The ground-state spin of Fe₆Ni₃ as a triangle of triangles

Sites 1, 3, 4, 6, 7, 9 are Fe³⁺ (s = 5/2); sites 2, 5, 8 are Ni²⁺ (s = 1). H = Σ J Sᵢ·Sⱼ over 12 bonds (model values, cm⁻¹):
J = 20 on 1–2, 2–3, 4–5, 5–6, 7–8, 8–9
J = 10 on 1–3, 1–9, 3–4, 4–6, 6–7, 7–9
Without diagonalizing, which total spin from 0 to 18 has the least energy E(S)? M is the total Sᶻ.

Bounds are rounded outwards (lower ones down, upper ones up) unless marked “about”. Differences and the percentage come from the printed bounds.

Lieb–Mattis fails on the loop 1–2–3–1, with its 3 antiferromagnetic bonds. A best collinear state turns 3, 6, 9 down and frustrates 1–2, 4–5, 7–8, for an energy −675 + 2×150 = −375 and |M| = 3. Others tie with it at |M| = 1. A matrix-product state certifies E(0) ≤ −543.16. Any sector with a lower bound above that is out.

Split H − 60M into solvable pieces, whose minima add up to a lower bound. S(A) sums the spins on the sites A, and a ⊗ b → c gives the sizes of two spins and of their sum. M′ is a piece's own M:
  5 S₁·S(2,9) − 15M′ is least at 5/2 ⊗ 7/2 → 2: 5×(−9.25) − 15×2 = −76.25; likewise S₃·S(2,4), S₄·S(3,5), S₆·S(5,7), S₇·S(6,8) and S₉·S(1,8)
  5 S₂·S(1,3) is least at 1 ⊗ 5 → 4: 5×(−6) = −30; likewise S₅·S(4,6) and S₈·S(7,9)
  5 S(1,2,3)² − 30M′ is least at spin 2: 5×6 − 30×2 = −30; likewise S(4,5,6)² and S(7,8,9)²
Bonds in several pieces get their full J: 10 + 2×5 = 20 on 1–2; 2×5 = 10 on 1–9 (and bonds equivalent by symmetry). The pieces' fields total 30 + 2×15 = 60 on every site. Subtract the squares' s(s+1) terms, 292.5. The sum is −6×76.25 − 3×30 − 3×30 − 292.5 = −930, so at M = S, E(S) ≥ −930 + 60S. That reaches −543.16 at S ≈ 6.45, and excludes S ≥ 7.

A moment bound minimizes ⟨H⟩ requiring only ⟨O†O⟩ ≥ 0 for spin polynomials O of a given degree (at degree 3, scalars and vectors on connected sites), and that S² acts as S(S+1) in the moments used. Optimality adds two facts about a sector's lowest state: ⟨[H, Sᵢ·Sⱼ×Sₖ]⟩ = 0, and ⟨[O, [H, O]]⟩ ≥ 0 for O = Σ c Sᵢ·Sⱼ. Certified bounds on E(S) (costs are for S = 0), with a dash where one wasn't run:
S | multiplets | degree 1 (8 moments, <0.1 s) ≥ | degree 2 (132, 0.1 s) ≥ | + optimality (132, 0.2 s) ≥ | + degree 3 (442, 0.4 s) ≥ | trial ≤
0 | 2581 | −645.01 | −553.95 | −551.52 | −545.74 | −543.16
1 | 7407 | −638.34 | −547.85 | −545.12 | −539.66 | −535.70
2 | 11,295 | −625.01 | −534.61 | – | – | –
3 | 13,833 | −605.01 | −514.59 | – | – | –
4 | 14,859 | −578.34 | −487.78 | – | – | –
5 | 14,466 | −545.01 | −454.16 | – | – | –
6 | 12,957 | −505.01 | – | – | – | –
The spins not listed are already excluded.

Degree 1 removes S = 6; degree 2 removes S = 2 to 5; optimality removes none; degree 3 removes S = 1. E(0) is enclosed to 2.58 cm⁻¹ (0.47% of 543.16). So the ground state has S = 0, and not the collinear 1 or 3. The lowest level of another spin lies between −539.66 + 543.16 = 3.5 and −535.7 + 545.74 = 10.04 cm⁻¹ higher. In H − hM, no higher spin crosses before h = 3.5 cm⁻¹, about 3.7 T at g = 2 (0.9337 cm⁻¹ per tesla).

Uncertified, symmetrized ⟨Sᵢ·Sⱼ⟩ at S = 0 in the last relaxation (trial state in brackets), for one bond of each symmetry class: −1.61 (−1.58) on 1–2, −4.40 (−4.47) on 1–3, −7.36 (−7.31) on 1–9.